Critical couplings of the well 1/(1 + r²)^(5/2) in two dimensions, from Birman–Schwinger traces

In the continuum in two dimensions, H = −∇² − g v(r) (ħ = 1, mass ½), with v(r) = 1/(1 + r²)^(5/2). Bound states with |m| = 1 appear at couplings g₁ < g₂ < …. Bound the first two from the sums Tₙ = Σⱼ gⱼ⁻ⁿ, then repeat for |m| = 2 and for |m| = 3.

Bounds are rounded outwards (lower ones down, upper ones up). Percentages come from the printed numbers.

At zero energy the radial function is r f, with f″ + 3f′/r = −g v f and f(0) = 1. It decays when the Jost function D(g) = f(∞) vanishes. Expanding f = Σ(−g)ⁿfₙ gives f₀ = 1 and fₙ₊₁(r) = ∫₀^r s v(s) [1 − (s/r)²] fₙ(s) ds/2, and these nested integrals were enclosed with piecewise Taylor polynomials in 0.9 s. With D = Σ(−g)ⁿdₙ:

d₁ = ∫ r v dr/2 = 1/6 ≈ 0.1666667
d₂ ≈ 0.009475470, d₃ ≈ 0.0002726069, d₄ ≈ 4.740578×10⁻⁶, d₅ ≈ 5.523445×10⁻⁸, d₆ ≈ 4.613546×10⁻¹⁰

Decimals are shown rounded, and later steps use unrounded values. D is the determinant Π(1 − g/gⱼ) of a positive kernel, so T₁ = d₁, T₂ = d₁T₁ − 2d₂, and so on by Newton's identities:

T₂ ≈ 0.027777778 − 0.018950940 ≈ 0.008826838
T₃ ≈ 0.0014711397 − 0.0015792450 + 0.0008178206 ≈ 0.0007097153
T₄ ≈ 0.00011828588 − 0.00008363844 + 0.00004543448 − 0.00001896231 ≈ 0.00006111961
T₅ ≈ 5.354048×10⁻⁶, T₆ ≈ 4.712709×10⁻⁷

Positivity means Tₙ^(−1/n) < g₁ < Tₙ₋₁/Tₙ. By Bonferroni's inequalities, the first zero of D cut off at order n is a lower bound for odd n and an upper one for even n. A validated node count gives 11.33758 < g₁ < 11.33759, and brackets give each printed bound's relative error, from the middle of that interval.

n | Tₙ^(−1/n) | Tₙ₋₁/Tₙ | zero at order n
1 | 6.0 (47%) | none | 6.0 (47%)
2 | 10.64 (6.2%) | 18.9 (67%) | none
3 | 11.21 (1.1%) | 12.5 (10%) | 10.1 (11%)
4 | 11.309 (0.25%) | 11.62 (2.5%) | 11.68 (3.0%)
5 | 11.3308 (0.060%) | 11.416 (0.69%) | 11.310 (0.24%)
6 | 11.3358 (0.016%) | 11.361 (0.21%) | 11.3396 (0.018%)

Four traces also define a 2×2 Ritz problem, (T₁ − gT₂)(T₃ − gT₄) = (T₂ − gT₃)², or g² − 109.5636g + 1127.823 = 0. Its roots G₁ ≈ 11.5011 and G₂ ≈ 98.063 give g₁ ≤ 11.51, 1.6 times closer than T₃/T₄, and g₂ ≤ 98.1. Taking G₂⁻⁴ ≈ 1.08×10⁻⁸ out of T₄ raises that trace's bound from 11.30979 to g₁ ≥ 11.31029, which removes 1.8% of its error. Taking G₁⁻² ≈ 0.0075600 out of T₂ gives g₂ ≥ 28.0, which is 23% below the node count's g₂ ≈ 36.532.

For |m| = 2, the kernel is [1 − (s/r)⁴]/4:
d₁ = ∫ r v dr/4 = 1/12 ≈ 0.08333333
d₂ ≈ 0.002855341, d₃ ≈ 0.00005522444, d₄ ≈ 6.934260×10⁻⁷
T₂ ≈ 0.0069444444 − 0.0057106829 ≈ 0.001233762
T₃ ≈ 0.000102813465 − 0.000237945119 + 0.000165673323 ≈ 0.00003054167
T₄ ≈ 2.545139011×10⁻⁶ − 3.522810552×10⁻⁶ + 4.602036743×10⁻⁶ − 2.773703954×10⁻⁶ ≈ 8.506612×10⁻⁷
Then g² − 284.5047g + 8764.344 = 0, so 32.93 ≤ g₁ ≤ 35.2 and, from T₃, 51.0 ≤ g₂ ≤ 250.

For |m| = 3, the kernel is [1 − (s/r)⁶]/6:
d₁ = ∫ r v dr/6 = 1/18 ≈ 0.05555556
d₂ ≈ 0.001355222, d₃ ≈ 0.00001959941, d₄ ≈ 1.910882×10⁻⁷
T₂ ≈ 0.0030864198 − 0.0027104450 ≈ 0.0003759748
T₃ ≈ 0.000020887489 − 0.000075290138 + 0.000058798222 ≈ 4.395573×10⁻⁶
T₄ ≈ 2.4419851×10⁻⁷ − 5.0952950×10⁻⁷ + 1.08885596×10⁻⁶ − 7.6435292×10⁻⁷ ≈ 5.917205×10⁻⁸
Then g² − 558.6586g + 35145.81 = 0, so 64.1 ≤ g₁ ≤ 72.3 and, from T₃, 83 ≤ g₂ ≤ 487.

In these two cases node counts give g₁ ≈ 33.395 and 66.197, and g₂ ≈ 70.374 and 114.96, so g₂/g₁ goes from 3.22 to 2.11 and 1.74. Bargmann's 1/T₁ now falls short of g₁ by 64% and 73%, and T₂^(−1/2) by 15% and 22%. These intervals don't order the second |m| = 1 level and the first |m| = 3 level, which the node count puts at g ≈ 36.532 and 66.197.